Free energy of the spin-½ compass–Heisenberg model on the simple cubic lattice at T = 6

The infinite simple cubic lattice has a site at each integer (x,y,z). Sites that differ by (1,0,0) share a bond of type 1, that differ by (0,1,0) share a bond of type 2, and those that differ by (0,0,1) share a bond of type 3. Each site has Pauli matrices X, Y, Z, and H is the sum of −2 XᵢXⱼ + YᵢYⱼ + ZᵢZⱼ over bonds of type 1, XᵢXⱼ − 2 YᵢYⱼ + ZᵢZⱼ over bonds of type 2 and XᵢXⱼ + YᵢYⱼ − 2 ZᵢZⱼ over bonds of type 3. Bound f = −T ln tr e^(−H/T) per site.

Bounds are rounded outwards (lower ones down, upper ones up). Gaps and their scale Δ come from the printed numbers, and Δ is rounded up.

Cover the lattice with copies of a tile of N sites. The product of their Gibbs states gives Nf ≤ −T ln tr e^(−H_tile/T) + ⟨cut bonds⟩ (Gibbs–Bogoliubov). For a lower bound, put bonds related by H's symmetries in one class, and divide each coupling in the tile by the share of its class that the tiles keep. H is then the mean of that tiling's symmetric images, and as f is concave in H, Nf is at least the scaled tile's free energy.

The tile 1 = (0,0,0), 2 = (0,0,1), repeated by (1,0,0), (0,1,0) and (0,0,2), has these levels, with Sᶻ = ΣZᵢ/2.
Sᶻ = 0: on ↑↓, ↓↑, [2, 2; 2, 2] gives 0, 4
Sᶻ = ±1: −2
The trace is 2e^(1/3) + 1 + e^(−2/3) ≈ 4.3046, and the cut bonds average zero, so f ≤ −4.3790. Scaling 1–2 by 6 makes the trace 2e^(2) + 1 + e^(−4) ≈ 15.7964, so f ≥ −8.2794.

The tile 1 = (0,0,−1), 2 = (0,0,0), 3 = (0,0,1), repeated by (1,0,0), (0,1,0) and (0,0,3), has these levels.
Sᶻ = ±1/2: on ↑↑↓, ↑↓↑, ↓↑↑, [0, 2, 0; 2, 4, 2; 0, 2, 0] gives 2 − 2√3, 0, 2 + 2√3
Sᶻ = ±3/2: −4
The trace is 2e^(2/3) + 2e^(0.2440) + 2 + 2e^(−0.9107) ≈ 9.253, so f ≤ −4.4498. Scaling 1–2, 2–3 by 9/2 makes the trace 2e^(3) + 2e^(1.098) + 2 + 2e^(−4.10) ≈ 48.20, so f ≥ −7.7508.

The tile 1 = (0,−1,−1), 2 = (0,0,−1), 3 = (0,−1,0), 4 = (0,0,0), repeated by (1,0,0), (0,2,0) and (0,0,2), has these levels.
even number of ↓: 2 − 2√19, −6, −2 − 2√3, −2, −2 + 2√3, 2, 6, 2 + 2√19
odd number of ↓: −6, −4, −2, 0 (×2), 2, 4, 6
The trace is e^(1.12) + 2e^(1) + e^(0.91) + e^(2/3) + 2e^(1/3) + … ≈ 21.3586, so f ≤ −4.5921. Scaling 1–2, 1–3, 2–4, 3–4 by 3 makes the trace e^(3.36) + 2e^(3) + e^(2.73) + e^(2) + 2e^(1) + … ≈ 100.575, so f ≥ −6.9164.

These are the bounds from the most compact tiles found, with times that leave out that search.
N | bonds kept | f ≥ | f ≤ | time
2 | 1 of 6 | −8.2794 | −4.3790 | 0.01 s
3 | 2 of 9 | −7.7508 | −4.4498 | 0.01 s
4 | 4 of 12 | −6.9164 | −4.5921 | 0.01 s
6 | 7 of 18 | −6.6655 | −4.6610 | 0.01 s
7 | 9 of 21 | −6.4580 | −4.7077 | 0.02 s
8 | 12 of 24 | −6.2693 | −4.7996 | 0.04 s

Now order the sites by z, then y, then x. Give each a shield, a few earlier sites, and let h be its bonds to earlier sites. By strong subadditivity, f is at least the mean over sites of ⟨h⟩ − T[S(site and shield) − S(shield)]. Each term alone is at least −T ln λmax(R), where R is e^(−h/T) traced over the site.
(0,0,0) has the earlier neighbours (−1,0,0), (0,−1,0), (0,0,−1), and R has eigenvalues 2.205 (×4), 2.746 (×4). Its shield then grows by (1,−1,0), (0,1,−1), (1,0,−1).
So −6 ln(2.746) gives f ≥ −6.07. The Markov entropy decomposition instead minimizes that mean over density matrices that agree wherever their images under H's symmetries overlap, with shields grown to k sites. Its gap to the best tiling's f ≤ −4.7996 is given relative to Δ = 1.42, the most that the best lower bound lets f lie below −T ln 2.
k | unknown averages | f ≥ | gap/Δ | time
3 | 8 | −5.9791 | 83% | 0.1 s
4 | 82 | −5.6979 | 63% | 0.6 s
5 | 393 | −5.6272 | 58% | 5 s
6 | 1387 | −5.5757 | 55% | 130 s

These are some uncertified averages in the density matrices that attain those bounds, with a dash where none of them holds the sites.
average | k = 3 | k = 4 | k = 6
⟨XX⟩ on (0,0,0), (1,0,0) | 0.296 | 0.302 | 0.283
⟨YY⟩ on (0,0,0), (1,0,0) | −0.227 | −0.197 | −0.174
⟨XX⟩ on (0,0,0), (1,−1,0) | −0.360 | −0.239 | −0.174
⟨XX⟩ on (−1,0,0), (1,−1,0) | – | −0.419 | −0.269
⟨XX⟩ on (0,−1,0), (0,0,−1) | 0.251 | 0.188 | 0.150
⟨XX⟩ on (0,0,−1), (1,−1,0) | – | 0.282 | 0.222

With translations as the only lattice symmetry, k = 4 gives −5.8309. For comparison, the high-temperature series −T ln 2 − 9T⁻¹ + 6T⁻² + (81/2)T⁻³ is no bound. It is set beside the bounds on f here.
T | k = 4 ≥ | tiles ≤ | series
24 | −17.009 | −16.817 | −16.997
12 | −9.078 | −8.667 | −9.003
6 | −5.698 | −4.799 | −5.305
3 | −4.686 | −3.134 | −2.913
3/2 | −4.418 | −2.517 | 7.627